Heat-bath dynamics of the paths of a 3-state Markov chain

A doubly infinite sequence of the letters a, b, c is a stationary Markov chain, whose transition matrix is [[4,1,1], [3,1,2], [1,2,3]]/6. At rate 1 each site is redrawn given all the others. Bound the generator's gap Δ in equilibrium.

All bounds are rounded outwards (lower ones down, upper ones up). The percentage width comes from the printed bounds, as does the percentage after “at least”, which is rounded down.

Minus the generator is H = Σhᵢ, with projectors hᵢ = 1 − (conditional average over site i). In each context, with a dot for that site, the odds of a:b:c are
16:3:1 in a·a
4:1:2 in a·b
4:2:3 in a·c
12:3:2 in b·a
3:1:4 in b·b
3:2:6 in b·c
4:6:3 in c·a
1:2:6 in c·b
1:4:9 in c·c

Path coupling gives Δ ≥ κ if a one-site difference between two copies always heals faster, by κ, than it spreads. The difference heals at rate 1, and spreads at the total variation by which it shifts a neighbour's law. When the site beyond is a, b, c, that is:
difference | left | right | worst total
a/b | 33/140, 13/34, 17/39 | 8/85, 3/14, 7/33 | 355/546
a/c | 16/45, 81/187, 75/182 | 32/65, 29/63, 47/126 | 11249/12155
b/c | 8/63, 9/88, 4/63 | 88/221, 19/72, 31/154 | 7312/13923
So κ = 1 − 11249/12155 = 906/12155.

H² is H plus anticommutators, and only nearby ones can be negative. They obey {hᵢ,hⱼ} ≥ −c(hᵢ + hⱼ), with c the largest canonical correlation below 1 between the two sites, given the rest. The leading cases, one for each nonzero value:
context | joint weights | c²
a··a | [[64,12,4], [12,3,2], [4,6,3]] | 348075x² − 45023x + 108 = 0, x = 0.127
a··b | [[16,4,8], [3,1,4], [1,2,6]] | 70560x² − 10037x + 32 = 0, x = 0.139
a··c | [[16,8,12], [3,2,6], [1,4,9]] | 582120x² − 68849x + 288 = 0, x = 0.114
b··a | [[48,9,3], [12,3,2], [8,12,6]] | 0.193
b··b | [[12,3,6], [3,1,4], [2,4,12]] | 753984x² − 147317x + 432 = 0, x = 0.192
b··c | [[12,6,9], [3,2,6], [2,8,18]] | 28798x² − 4605x + 18 = 0, x = 0.156
c··a | [[16,3,1], [24,6,4], [12,18,9]] | 804440x² − 154503x + 288 = 0, x = 0.190
c··b | [[4,1,2], [6,2,8], [3,6,18]] | 34398x² − 5441x + 18 = 0, x = 0.155
c··c | [[4,2,3], [6,4,12], [3,12,27]] | 0.123
So c ≤ 0.44: H² ≥ (1 − 2c)H gives Δ ≥ 0.12.

The transfer matrix on a, b, c is [[4,1,1], [3,1,2], [1,2,3]]/6. From (x − 1)(36x² − 12x − 1) = 0 its top eigenvalue is 1, with left vector (11, 5, 7) and right (1, 1, 1). So P(aa) = 22/69, P(ab) = 11/138, P(ac) = 11/138, P(ba) = 5/46, P(bb) = 5/138, P(bc) = 5/69, P(ca) = 7/138, P(cb) = 7/69, P(cc) = 7/46.

Upper bounds. A test function Σₓe^(ikx)uₓ gives Δ ≤ f/S, its Dirichlet form over its variance, per site. Below, [w] is 1 where the string w occurs and 0 elsewhere. For u = [a] − [c] at k = 0, f sums probability × rate × |change|² over one direction of each move that contributes: a(b→a)a 11/276 × 4/5 × 1; a(b→a)b 11/828 × 4/7 × 1; a(b→a)c 11/414 × 4/9 × 1; a(c→a)a 11/828 × 4/5 × 4; a(c→a)b 11/414 × 4/7 × 4; a(c→a)c 11/276 × 4/9 × 4; a(c→b)a 11/828 × 3/20 × 1; a(c→b)b 11/414 × 1/7 × 1; a(c→b)c 11/276 × 2/9 × 1; b(b→a)a 5/276 × 12/17 × 1; b(b→a)b 5/828 × 3/8 × 1; b(b→a)c 5/414 × 3/11 × 1; b(c→a)a 5/414 × 12/17 × 4; b(c→a)b 5/207 × 3/8 × 4; b(c→a)c 5/138 × 3/11 × 4; b(c→b)a 5/414 × 3/17 × 1; b(c→b)b 5/207 × 1/8 × 1; b(c→b)c 5/138 × 2/11 × 1; c(b→a)a 7/138 × 4/13 × 1; c(b→a)b 7/414 × 1/9 × 1; c(b→a)c 7/207 × 1/14 × 1; c(c→a)a 7/276 × 4/13 × 4; c(c→a)b 7/138 × 1/9 × 4; c(c→a)c 7/92 × 1/14 × 4; c(c→b)a 7/276 × 6/13 × 1; c(c→b)b 7/138 × 2/9 × 1; c(c→b)c 7/92 × 2/7 × 1. S is the Fourier sum of the covariances at all distances, and both come from unrounded values. The best few distinct bounds from each length of string, with k the best multiple of π/2 or π/3 for each u:
u | mean | covariance at distance 0, 1, … | k | S | f | Δ ≤
[a] | 11/23 | 132/529, 143/1587, 176/4761 | 0 | 0.5533 | 0.1794 | 0.325
[c] | 7/23 | 112/529, 63/1058, 245/9522 | 0 | 0.417 | 0.161 | 0.387
[a] − [b] | 6/23 | 332/529, 313/3174, 479/9522 | 0 | 0.991 | 0.519 | 0.524
[a] − [c] | 4/23 | 398/529, 985/3174, 592/4761 | 0 | 1.79 | 0.520 | 0.291
[aa] | 22/69 | 1034/4761, 176/1587, 572/14283 | 0 | 0.574 | 0.267 | 0.466
[cc] | 7/46 | 273/2116, 28/529, 63/4232 | 0 | 0.286 | 0.188 | 0.658
[aaa] | 44/207 | 0.167, 0.0965, 704/14283 | 0 | 0.519 | 0.315 | 0.607
[ccc] | 7/92 | 595/8464, 273/8464, 7/529 | 0 | 0.1741 | 0.1620 | 0.931
Optimizing u on 2, 3, 4, 5 sites (6, 18, 54, 162 parameters, 0.2 s) gives Δ ≤ 0.2885, 0.2876, 0.2876, 0.2876 at k = 0.

Lower bounds. Let εₘ be the least nonzero level of m consecutive terms with the worst fixed boundary. Terms more than 1 apart commute, so their products are ≥ 0, and ‖h‖ ≤ 1. Squaring the block and adding its translates, as Knabe did, then gives Δ ≥ (mεₘ − 1)/(m − 1). Gosset and Mozgunov's weights j(m + 1 − j) on the terms give (35/32)(ε₅ − 1/7) at m = 5. A semidefinite program also finds a γ for which H² − γH splits into positive m-term pieces and positive distant products, so Δ ≥ γ.
m | largest matrix | εₘ ≥ | that boundary | Knabe | Gosset–Mozgunov | unknowns in the program | γ | seconds
2 | 9 | 0.5601 | b…a | 0.1202 | 0.1202 | 27 | 0.268 | 0.04
3 | 27 | 0.4421 | b…b | 0.163 | 0.197 | 324 | 0.2846 | 0.1
4 | 81 | 0.3887 | b…b | 0.184 | 0.224 | – | not run | 0.02
5 | 243 | 0.3594 | b…b | 0.199 | 0.236 | – | not run | 0.2

So 0.2846 ≤ Δ ≤ 0.2876, a width of 1.0% of the upper bound. The level ε₅ exceeds Δ by at least 24%.